Density-matrix bounds for chlorodiazomethane (ClCHNN) as N1–N2–C bends, (8e, 8o)

The model geometry is planar Cs, with these bond lengths in Å: N1–N2 1.14; C–N2 1.29; C–Cl 1.72; C–H 1.08. Angles: N1–N2–C 180°, Cl–C–N2 120°, H–C–N2 120°. From there the angle N1–N2–C is set to θ = 90°, 105°, 120°, 135°, 150°, 165° and 180°, the two arms turning rigidly in the molecular plane, so that the dihedral Cl–C–N2–N1 is 0°. At each point H is the Coulomb Hamiltonian of 8 electrons in the 8 natural orbitals of a ¹A′ CASSCF/cc-pVDZ solution, with 15 inner orbitals (12 a′, 3 a″) kept full. This finite model is defined by its integrals in double precision, and its lower bounds say nothing about the continuum.

Orbitals at 165° (Cs labels; main atomic weights):
1 (a′): σ(C–N2); N2 2s 42%, C 2p 29%
2 (a′): σ(N1–N2); N1 2p 48%, N2 2p 37%
3 (a″): π(N1–N2); N1 2p 64%, N2 2p 32%
4 (a′): in-plane π(N1–N2); N2 2p 57%, N1 2p 40%
5 (a′): in-plane π*(N1–N2); N1 2p 58%, N2 2p 38%
6 (a″): π*(N1–N2, C–N2); N2 2p 40%, N1 2p 33%
7 (a′): σ*(N1–N2); N1 2p 33%, N2 2s 31%, N1 2s 15%
8 (a′): σ*(C–N2); C 2p 32%, N2 2p 25%, C 2s 24%

E(θ) is H's lowest singlet eigenvalue, in millihartree (mEh) from −606.754 hartree. The correlation energy will mean its depth below the restricted Hartree–Fock solution of H that is reached from Φ, the closed-shell determinant of these orbitals with most weight in that state. How do the lower bounds hold up along this path, and do MP2 or coupled cluster fall below them?

Energy bounds are rounded outwards (lower ones down, upper ones up), and MP2, CCSD and CCSD(T) energies towards E. The bounds' gaps, and the percentages that follow, come from the printed numbers.

⟨H⟩ is linear in the one- and two-electron density matrices (the moments), so its minimum under conditions that every state obeys is a lower bound, here certified in interval arithmetic. The minimizing moments are called the optimum. With annihilators a, occupations n = a†a and their total N, ⟨B†B⟩ ≥ 0 for any linear combination B of monomials aa (D), a†a† (Q) or a†a (G). For aaa (T1) or a†aa (T2), the three-electron terms cancel in ⟨B†B + BB†⟩ ≥ 0. The moments are spin-invariant, and obey the sum rules ⟨X(N − 8)⟩ = ⟨XS_z⟩ = 0 for X = 1 or a†a.

Full CI gives the trial state Ψ (¹A′), which is numerically exact, so the gaps below are the lower bounds' own slack.
θ | natural occupations | weight of Φ | correlation energy | E ≤
90° | 1.99 1.98 1.97 1.96 0.04 0.03 0.02 0.01 | 0.95 | 117 | 34.366
105° | 1.99 1.98 1.96 1.95 0.05 0.04 0.02 0.01 | 0.94 | 129 | −39.661
120° | 1.99 1.98 1.96 1.94 0.07 0.04 0.02 0.01 | 0.93 | 138 | −87.478
135° | 1.99 1.98 1.95 1.93 0.07 0.05 0.02 0.01 | 0.93 | 143 | −118.975
150° | 1.99 1.98 1.95 1.93 0.07 0.05 0.02 0.01 | 0.93 | 146 | −138.692
165° | 1.99 1.98 1.95 1.94 0.07 0.05 0.02 0.01 | 0.93 | 147 | −149.445
180° | 1.99 1.98 1.95 1.94 0.06 0.05 0.02 0.01 | 0.93 | 147 | −152.786

Lower bounds, with each gap as a share of the correlation energy:
θ | DQ | DQG | DQG+T1 | DQG+T1+T2
90° | −718 (643%) | 19.41 (13%) | 29.54 (4.1%) | 33.932 (0.37%)
105° | −870 (644%) | −54.60 (12%) | −44.94 (4.1%) | −40.226 (0.44%)
120° | −909 (595%) | −102.73 (11%) | −93.11 (4.1%) | −88.155 (0.49%)
135° | −928 (566%) | −134.01 (11%) | −124.67 (4.0%) | −119.721 (0.52%)
150° | −941 (550%) | −153.37 (10%) | −144.36 (3.9%) | −139.479 (0.54%)
165° | −950 (545%) | −163.81 (9.8%) | −155.07 (3.8%) | −150.252 (0.55%)
180° | −954 (545%) | −167.03 (9.7%) | −158.39 (3.8%) | −153.602 (0.56%)
mean seconds | 0.1 | 0.2 | 0.6 | 5.0

Next is the DQG optimum, uncertified. An eigenvalue is the least value of a condition's mean square over B with coefficients of norm 1 (– if above −10⁻⁵).
θ | DQG gap | largest difference from Ψ's occupations | T1 eigenvalue | T2 eigenvalue | gap closed by T1
90° | 14.956 | 0.0078 | −0.0071 | −0.010 | 68%
105° | 14.939 | 0.0089 | −0.0075 | −0.0094 | 65%
120° | 15.252 | 0.011 | −0.0077 | −0.0098 | 63%
135° | 15.035 | 0.011 | −0.0074 | −0.0094 | 62%
150° | 14.678 | 0.011 | −0.0069 | −0.0087 | 61%
165° | 14.365 | 0.0099 | −0.0064 | −0.0083 | 61%
180° | 14.244 | 0.0095 | −0.0062 | −0.0082 | 61%

At 90°, Ψ has the leading weights |22220000⟩ 0.951, |22202000⟩ 0.0088, |22111100⟩ 0.0066 (digits are occupations of that point's natural orbitals, in order). The DQG optimum violates T2, for example on orbitals 2 [σ(N1–N2, C–N2)], 3 [on N2], 6 [in-plane π*(N1–N2)] and 7 [σ*(N1–N2, C–N2)]. Take B₁ = a†₃↓a₇↓a₃↑ and B₂ = a†₂↑a₆↑a₃↑ (braces are anticommutators).
rounded mean of | Ψ | DQG
{B₁†, B₁} = n₃↑(1−n₃↓)n₇↓ + (1−n₃↑)n₃↓(1−n₇↓) = n₃↓ − n₃↑n₃↓ + n₃↑n₇↓ − n₃↓n₇↓ | 0.0070 | 0.0048
{B₂†, B₂} = (1−n₂↑)n₃↑n₆↑ + n₂↑(1−n₃↑)(1−n₆↑) | 0.0026 | 0.0000
{B₁†, B₂} = −[n₃↑ + (1−n₃↑)]a†₂↑a†₇↓a₆↑a₃↓ = −a†₂↑a†₇↓a₆↑a₃↓ | −0.0010 | −0.0037
In the last column B₂ has a mean square of about zero, which by Cauchy–Schwarz leaves no room for such a cross term. For B = B₁ + B₂, ⟨B†B + BB†⟩ = 0.0048 + 0.0000 − 2×0.0037 = −0.0026, against 0.0076 in Ψ. Alone, this 2×2 block, the better of two tried, gives E ≥ 19.62, closing 1.4% of the gap.

At 120°, where the DQG gap is largest in mEh, Ψ has the leading weights |22220000⟩ 0.933, |22202000⟩ 0.018, |22111100⟩ 0.015. The DQG optimum violates T2, for example on orbitals 4 [in-plane π(N1–N2)], 5 [in-plane π*(N1–N2)] and 6 [π*(N1–N2, C–N2)]. Take B₁ = a†₆↓a₆↑a₅↑ and B₂ = a†₄↓a₅↑a₄↑.
rounded mean of | Ψ | DQG
{B₁†, B₁} = n₅↑n₆↑(1−n₆↓) + (1−n₅↑)(1−n₆↑)n₆↓ = n₆↓ + n₅↑n₆↑ − n₅↑n₆↓ − n₆↑n₆↓ | 0.0076 | 0.0046
{B₂†, B₂} = n₄↑(1−n₄↓)n₅↑ + (1−n₄↑)n₄↓(1−n₅↑) | 0.0023 | 0.0017
{B₁†, B₂} = −[n₅↑ + (1−n₅↑)]a†₄↓a†₆↑a₆↓a₄↑ = −a†₄↓a†₆↑a₆↓a₄↑ | −0.0024 | −0.0043
In the last column the cross term's size exceeds the Cauchy–Schwarz limit √(0.0046×0.0017) = 0.0028. For B = B₁ + B₂, ⟨B†B + BB†⟩ = 0.0046 + 0.0017 − 2×0.0043 = −0.0023, against 0.0051 in Ψ. Alone, this 2×2 block gives E ≥ −102.70, closing 0.2% of the gap.

That optimum also violates T1, for example on orbitals 3 [π(N1–N2)], 4 [in-plane π(N1–N2)] and 5 [in-plane π*(N1–N2)]. Take B₁ = a₅↓a₄↑a₃↑ and B₂ = a₅↑a₄↑a₃↓.
rounded mean of | Ψ | DQG
{B₁†, B₁} = n₃↑n₄↑n₅↓ + (1−n₃↑)(1−n₄↑)(1−n₅↓) = 1 − n₃↑ − n₄↑ − n₅↓ + n₃↑n₄↑ + n₃↑n₅↓ + n₄↑n₅↓ | 0.0081 | 0.0048
{B₂†, B₂} = n₃↓n₄↑n₅↑ + (1−n₃↓)(1−n₄↑)(1−n₅↑) | 0.0025 | 0.0013
{B₁†, B₂} = [n₄↑ + (1−n₄↑)]a†₃↑a†₅↓a₅↑a₃↓ = a†₃↑a†₅↓a₅↑a₃↓ | 0.0024 | 0.0044
In the last column the cross term's size exceeds the Cauchy–Schwarz limit √(0.0048×0.0013) = 0.0025. For B = B₁ − B₂, ⟨B†B + BB†⟩ = 0.0048 + 0.0013 − 2×0.0044 = −0.0027, against 0.0058 in Ψ. Alone, this 2×2 block gains next to nothing.

At 165°, Ψ has the leading weights |22220000⟩ 0.931, |22202000⟩ 0.017, |22111100⟩ 0.016. The DQG optimum violates T1, for example on orbitals 1 [σ(C–N2)], 6 [π*(N1–N2, C–N2)] and 8 [σ*(C–N2)]. For B = a₈↑a₆↓a₁↑, {B†, B} = n₁↑n₆↓n₈↑ + (1−n₁↑)(1−n₆↓)(1−n₈↑) = 1 − n₁↑ − n₆↓ − n₈↑ + n₁↑n₆↓ + n₁↑n₈↑ + n₆↓n₈↑ has the mean 0.0016 in Ψ, but −0.0017 in that optimum. Alone, this inequality gives E ≥ −163.73, closing 0.6% of the gap.

That optimum also violates T2, for example on orbitals 3 [π(N1–N2)], 5 [in-plane π*(N1–N2)] and 6 [π*(N1–N2, C–N2)]. For B = a†₅↓a₆↑a₃↑, {B†, B} = n₃↑(1−n₅↓)n₆↑ + (1−n₃↑)n₅↓(1−n₆↑) = n₅↓ − n₃↑n₅↓ + n₃↑n₆↑ − n₅↓n₆↑ has the mean 0.0012 in Ψ, but −0.0013 in that optimum. Alone, this inequality gives E ≥ −163.79, closing 0.1% of the gap.

MP2, CCSD (iterated from the CISD amplitudes) and CCSD(T) are floating-point values for the same H, on the restricted Hartree–Fock solution that Φ relaxes to.
θ | HOMO–LUMO gap (hartree) | MP2 | CCSD | CCSD(T)
90° | 0.92 | 41.1 | 35.69 | 34.97
105° | 0.88 | −29.9 | −37.5 | −38.81
120° | 0.81 | −76.2 | −84.9 | −86.42
135° | 0.79 | −108.9 | −116.5 | −117.76
150° | 0.80 | −130.4 | −136.4 | −137.38
165° | 0.82 | −142.5 | −147.4 | −148.07
180° | 0.83 | −146.3 | −150.80 | −151.39
All the values shown lie above the upper bounds, and so above E.

One point's lower bound and another's upper bound enclose E(90°) − E(180°), which the trial energies put at 187.152.
conditions | at least | at most | width over that
DQG | 19.41 − (−152.786) = 172.196 | 34.366 − (−167.03) = 201.396 | 16%
DQG+T1 | 29.54 − (−152.786) = 182.326 | 34.366 − (−158.39) = 192.756 | 5.6%
DQG+T1+T2 | 33.932 − (−152.786) = 186.718 | 34.366 − (−153.602) = 187.968 | 0.67%
DQG+T1+T2 proves that 180° is the lowest of these points in this orbital space, whereas DQG+T1 cannot rule out 165°.